Testing a local energy checked on a grid for a cosh-type well in four-dimensional hyperbolic space

(a) A particle in four-dimensional hyperbolic space of curvature −1 has H = −∇² + V with V = 4 cosh²r − 2 sech²r − 20 sech⁴r (ħ²/2m = 1), where r is the distance from a fixed point. E₀ is its lowest energy. The ground state has no node, so work among radial states. Here ∇²ψ = ψ″ + 3ψ′ coth r, with weight sinh³r. Put y = sech²r ∈ (0, 1], so that y′ = −2y tanh r, tanh²r = 1 − y and V = 4/y − 2y − 20y². Let C be the least value of Hξ/ξ at y = 1/4, 1/2 and 1, where ξ > 0 has −ξ′/ξ = (5 + y²) tanh r. Prove or refute the claim E₀ ≥ C.
(b) As in (a), with V = 4 cosh²r − 16 sech²r − 20 sech⁴r (which becomes 4/y − 16y − 20y²) and −ξ′/ξ = (5 + 3y²) tanh r.

Bounds are rounded outwards (lower ones down, upper ones up), and in the proof C is rounded towards E₀. Gaps and percentages come from the rounded numbers as printed.

(a) The local energy is 4/y − 2y − 20y² + (15 + 5y − y² + 5y³) − (25 − 25y + 10y² − 10y³ + y⁴ − y⁵) = 4/y − 10 + 28y − 31y² + 15y³ − y⁴ + y⁵, with the values
  y = 1/4: 16 − 10 + 7 − 31/16 + 15/64 − 1/256 + 1/1024 = 11565/1024
  y = 1/2: 8 − 10 + 14 − 31/4 + 15/8 − 1/16 + 1/32 = 195/32
  y = 1: 4 − 10 + 28 − 31 + 15 − 1 + 1 = 6
so C = 6. But at y = 2/3 it is 6 − 10 + 56/3 − 124/9 + 40/9 − 16/81 + 32/243 = 1280/243, which is lower, so Barta's inequality with ξ does not give C.

The state ψ = (sech r)^a has ⟨yⁿ⁺¹⟩/⟨yⁿ⟩ = (2a + 2n − 3)/(2a + 2n + 1), and kinetic energy 4a²/(2a + 1). So ⟨H⟩ = 4a²/(2a + 1) + 4(2a − 1)/(2a − 5) − 2(2a − 3)/(2a + 1) − 20(2a − 1)(2a − 3)/((2a + 1)(2a + 3)), which has a minimum near a = 5.92, and a = 6 gives E₀ ≤ 144/13 + 44/7 − 18/13 − 132/13 = 530/91 < 5.825. That is less than C, so the claim is false.

A valid lower bound. For real W(r), integrating ‖ψ′ + Wψ‖² by parts gives H = A†A + U, with A = d/dr + W and U = V + div W − W², where div W = W′ + 3W coth r. As A†A ≥ 0, E₀ ≥ inf U, and a number lies under U if the difference can be written with no negative term. With W = (a + by + ky²) tanh r, U = 4/y + 3a − a² + (a² − 2ab + a + b − 2)y + (2ab − 2ak − b² + 3b − k − 20)y² + (2ak + b² − 2bk + 5k)y³ + (2bk − k²)y⁴ + k²y⁵, and inf U is largest near a = 6.41, b = −2.11 and k = 1.71. For W = (25/4 − 7y/4 + 3y²/2) tanh r,
  div W = 75/4 + 9y/2 − 27y²/4 + 15y³/2 and W² = 625/16 − 975y/16 + 699y²/16 − 433y³/16 + 15y⁴/2 − 9y⁵/4
  U = 4/y − 325/16 + 1015y/16 − 1127y²/16 + 553y³/16 − 15y⁴/2 + 9y⁵/4
  y(U − 571/100) = 4 − 10409y/400 + 1015y²/16 − 1127y³/16 + 553y⁴/16 − 15y⁵/2 + 9y⁶/4 = (y − 1/2)²[(y − 2/3)²[(9/4)(y − 1/2)² + 3387/1616] + (8925/404)(y − 1703/2100)²] + (1849/11200)(y − 57/86)² ≥ 0
so E₀ ≥ 571/100 = 5.71.

So 5.710 ≤ E₀ ≤ 5.825, a gap of 0.48% of the zero-point energy (23.8). Numerically (uncertified) E₀ ≈ 5.8058. On the same scale the lower bound misses it by 0.40%, and the upper by 0.081%. C = 6 lies above the numerical E₀ by 0.82% of that scale.

(b) The local energy is 4/y − 16y − 20y² + (15 + 5y − 3y² + 15y³) − (25 − 25y + 30y² − 30y³ + 9y⁴ − 9y⁵) = 4/y − 10 + 14y − 53y² + 45y³ − 9y⁴ + 9y⁵, with the values
  y = 1/4: 16 − 10 + 7/2 − 53/16 + 45/64 − 9/256 + 9/1024 = 7029/1024
  y = 1/2: 8 − 10 + 7 − 53/4 + 45/8 − 9/16 + 9/32 = −93/32
  y = 1: 4 − 10 + 14 − 53 + 45 − 9 + 9 = 0
so C = −93/32 > −2.907. But at y = 2/3 it is 6 − 10 + 28/3 − 212/9 + 40/3 − 16/9 + 32/27 = −148/27, which is lower, so Barta's inequality with ξ does not give C.

The state ψ = (sech r)^a has ⟨yⁿ⁺¹⟩/⟨yⁿ⟩ = (2a + 2n − 3)/(2a + 2n + 1), and kinetic energy 4a²/(2a + 1). So ⟨H⟩ = 4a²/(2a + 1) + 4(2a − 1)/(2a − 5) − 16(2a − 3)/(2a + 1) − 20(2a − 1)(2a − 3)/((2a + 1)(2a + 3)), which has a minimum near a = 6.86, and a = 7 gives E₀ ≤ 196/15 + 52/9 − 176/15 − 572/51 = −628/153 < −4.104. That is less than C, so the claim is false.

A valid lower bound. With W = (a + by + ky²) tanh r, U = 4/y + 3a − a² + (a² − 2ab + a + b − 16)y + (2ab − 2ak − b² + 3b − k − 20)y² + (2ak + b² − 2bk + 5k)y³ + (2bk − k²)y⁴ + k²y⁵, and inf U is largest near a = 7.12, b = −1.29 and k = 1.16. For W = (107/15 − 4y/3 + 6y²/5) tanh r,
  div W = 107/5 + 29y/5 − 26y²/5 + 6y³ and W² = 11449/225 − 5243y/75 + 948y²/25 − 4972y³/225 + 116y⁴/25 − 36y⁵/25
  U = 4/y − 6634/225 + 4478y/75 − 1578y²/25 + 6322y³/225 − 116y⁴/25 + 36y⁵/25
  y(U + 25/6) = 4 − 11393y/450 + 4478y²/75 − 1578y³/25 + 6322y⁴/225 − 116y⁵/25 + 36y⁶/25 = (y − 1/2)²[(y − 5/6)²[(36/25)(y − 5/18)² + 1657/75] + (2947/13284 − 148y/675)] + (1369/9225)(y − 115/148)² ≥ 0
so E₀ ≥ −25/6 > −4.167.

So −4.167 ≤ E₀ ≤ −4.104, a gap of 0.23% of the zero-point energy (27.9). Numerically (uncertified) E₀ ≈ −4.1135. On the same scale the lower bound misses it by 0.19%, and the upper by 0.034%. C ≈ −2.9063 lies above the numerical E₀ by 4.3% of that scale.